Density-matrix conditions for a 12-site piece of the square lattice in the attractive Hubbard model

The sites, with one orbital each, lie on a square grid:

         1
 2   3   4   5   6   7
 8   9          10  11  12

The 13 nearest-neighbour bonds are 2–3–4–5–6–7, 8–9, 10–11–12, 1–4, 2–8, 3–9, 6–10 and 7–11. The Hamiltonian is H = −t Σ hᵢⱼ + U Σ nᵢ↑nᵢ↓, where hᵢⱼ = Σσ (c†ᵢσ cⱼσ + h.c.) hops along a bond. Here t = 1 and U = −6, so energies are in units of t.

We bound E₀, the lowest energy of this finite lattice model with 12 electrons and any spin, by minimizing ⟨H⟩ under conditions that every two-electron density matrix obeys. The dual solutions are verified in interval arithmetic.

Bounds are rounded outwards (lower ones down, upper ones up, after a tiny safety margin that can shift even round values). Gaps, gains and their percentages come from the printed numbers.

The one-electron levels are ±2.342, ±2.160, ±1.471, ±0.828 and 0 (four times), so 12 free electrons leave an open shell, with four in the four orbitals at 0. The best determinant found gives E₀ ≤ −39.817 and a Lanczos vector of spin 0 over 853,776 determinants gives E₀ ≤ −41.021, a correlation energy of 1.204.

Averaged over spin rotations and the four permutations of the sites that preserve H, the one- and two-electron density matrices have 2967 distinct entries, which fix ⟨H⟩ and are tied by ⟨Σnᵢ⟩ = 12 and ⟨c†c(Σnᵢ − 12)⟩ = 0. Condition D asks for ⟨A†A⟩ ≥ 0 for every combination A of products cc, which gives blocks of 78 singlet and 66 triplet pairs. Alone, it lets all 66 electron pairs take the ground state of two electrons with the one-body terms divided by 11. That energy is at least −6.0136 for a singlet and −0.4093 for a triplet, so E₀ ≥ 66×(−6.0136) = −396.8976. This puts 2.63 electrons in one orbital.

Q does the same for c†c†, and G for c†c less a constant, with 144 charge and 144 spin operators. T1 and T2 ask for ⟨A†A + AA†⟩ ≥ 0 with A made of ccc or of c†cc, in which three-electron terms cancel. Here their terms lie on at most two sites or on one of the 18 connected triples. Symmetry splits the blocks further.

conditions | largest block | seconds | E₀ ≥ | gap/correlation energy
DQ | 57 | 4.2 | −396.001 | 29483%
DG | 102 | 11 | −41.784 | 63%
DQG | 102 | 14 | −41.643 | 52%
DQG + T1 | 114 | 17 | −41.493 | 39%
DQG + T2 terms within a bond | 102 | 17 | −41.635 | 51%
DQG + T2 terms on any two sites | 286 | 23 | −41.267 | 20%
DQG + T1 + T2 | 352 | 42 | −41.196 | 15%

The optima found violate the missing conditions by these lowest eigenvalues, for A with a unit vector of coefficients over distinct products of spin orbitals.

optimum | Q (singlet, triplet) | G (charge, spin) | T1 (spin ½, 3/2) | T2 (spin ½, 3/2)
D | −1.5, −1.5 | −12, −13 | −2.5, −2.0 | −13, −13
DQ | imposed | −0.095, −5.0 | −0.50, −0.50 | −5.0, −5.0
DG | −0.17, −0.021 | imposed | −0.13, −0.058 | −0.13, −0.066
DQG | imposed | imposed | −0.073, −0.050 | −0.088, −0.040
DQG + T1 | imposed | imposed | imposed | −0.069, −0.034

A most violated T2 operator at the DQG optimum has 7%, 84% and 9% of its weight on one, two and three sites. Of the 0.447 that T1 and T2 gain together, T1 alone brings 34% and T2 within bonds 2%. Taking one block out of DQG lowers its unrounded bound by 354.357 for G's spin block, 0.182 for G's charge block, 0.129 for D's singlets and 0.129 for Q's singlets, and by under 0.001 for D's triplets or Q's triplets. Some of the uncertified optimal moments compare with the symmetry-averaged trial state's as follows.

moment | DQ | DQG | all five | trial state
⟨n₄⟩ | 1.000 | 1.000 | 0.999 | 1.000
⟨n₅⟩ | 1.000 | 1.000 | 1.002 | 1.000
⟨n₁↑n₁↓⟩ | 5.500 | 0.467 | 0.465 | 0.464
⟨n₂↑n₂↓⟩ | 5.500 | 0.453 | 0.450 | 0.452
⟨n₃↑n₃↓⟩ | 5.500 | 0.440 | 0.433 | 0.436
⟨n₄↑n₄↓⟩ | 5.500 | 0.428 | 0.421 | 0.426
⟨n₅↑n₅↓⟩ | 5.500 | 0.447 | 0.444 | 0.446
⟨h₁₄⟩ | 0.000 | 0.835 | 0.840 | 0.880
⟨h₂₃⟩ | 0.000 | 0.666 | 0.668 | 0.658
⟨h₂₈⟩ | 0.000 | 0.719 | 0.711 | 0.703
⟨h₃₄⟩ | 0.000 | 0.687 | 0.644 | 0.543
⟨h₄₅⟩ | 0.000 | 0.732 | 0.721 | 0.654
⟨S₁·S₄⟩ | 0.000 | −0.037 | −0.042 | −0.047
⟨S₂·S₃⟩ | 0.000 | −0.026 | −0.030 | −0.031
⟨S₂·S₈⟩ | 0.000 | −0.031 | −0.033 | −0.035
⟨S₃·S₄⟩ | 0.000 | −0.024 | −0.029 | −0.025
natural occupation 5 | 1.000 | 1.000 | 1.004 | 1.000
natural occupation 6 | 1.000 | 1.000 | 1.003 | 1.000
natural occupation 7 | 1.000 | 1.000 | 1.000 | 1.000
natural occupation 8 | 1.000 | 1.000 | 1.000 | 1.000

As the electron number N varies, the first three rungs give these lower bounds.

N | best determinant | trial spin | E₀ ≤ | DQ | DG | DQG | last gap/correlation energy
8 | −27.568 | 0 | −28.740 | −168.900 | −29.220 | −29.163 | 36%
9 | −29.045 | 1/2 | −30.308 | −216.863 | −32.519 | −32.408 | 166%
10 | −34.101 | 0 | −35.021 | −270.817 | −35.694 | −35.547 | 57%
11 | −35.033 | 1/2 | −36.442 | −330.734 | −38.770 | −38.620 | 155%
12 | −39.817 | 0 | −41.021 | −396.001 | −41.784 | −41.643 | 52%
13 | −41.054 | 1/2 | −42.442 | −336.734 | −44.762 | −44.620 | 157%
14 | −46.101 | 0 | −47.021 | −282.817 | −47.711 | −47.547 | 57%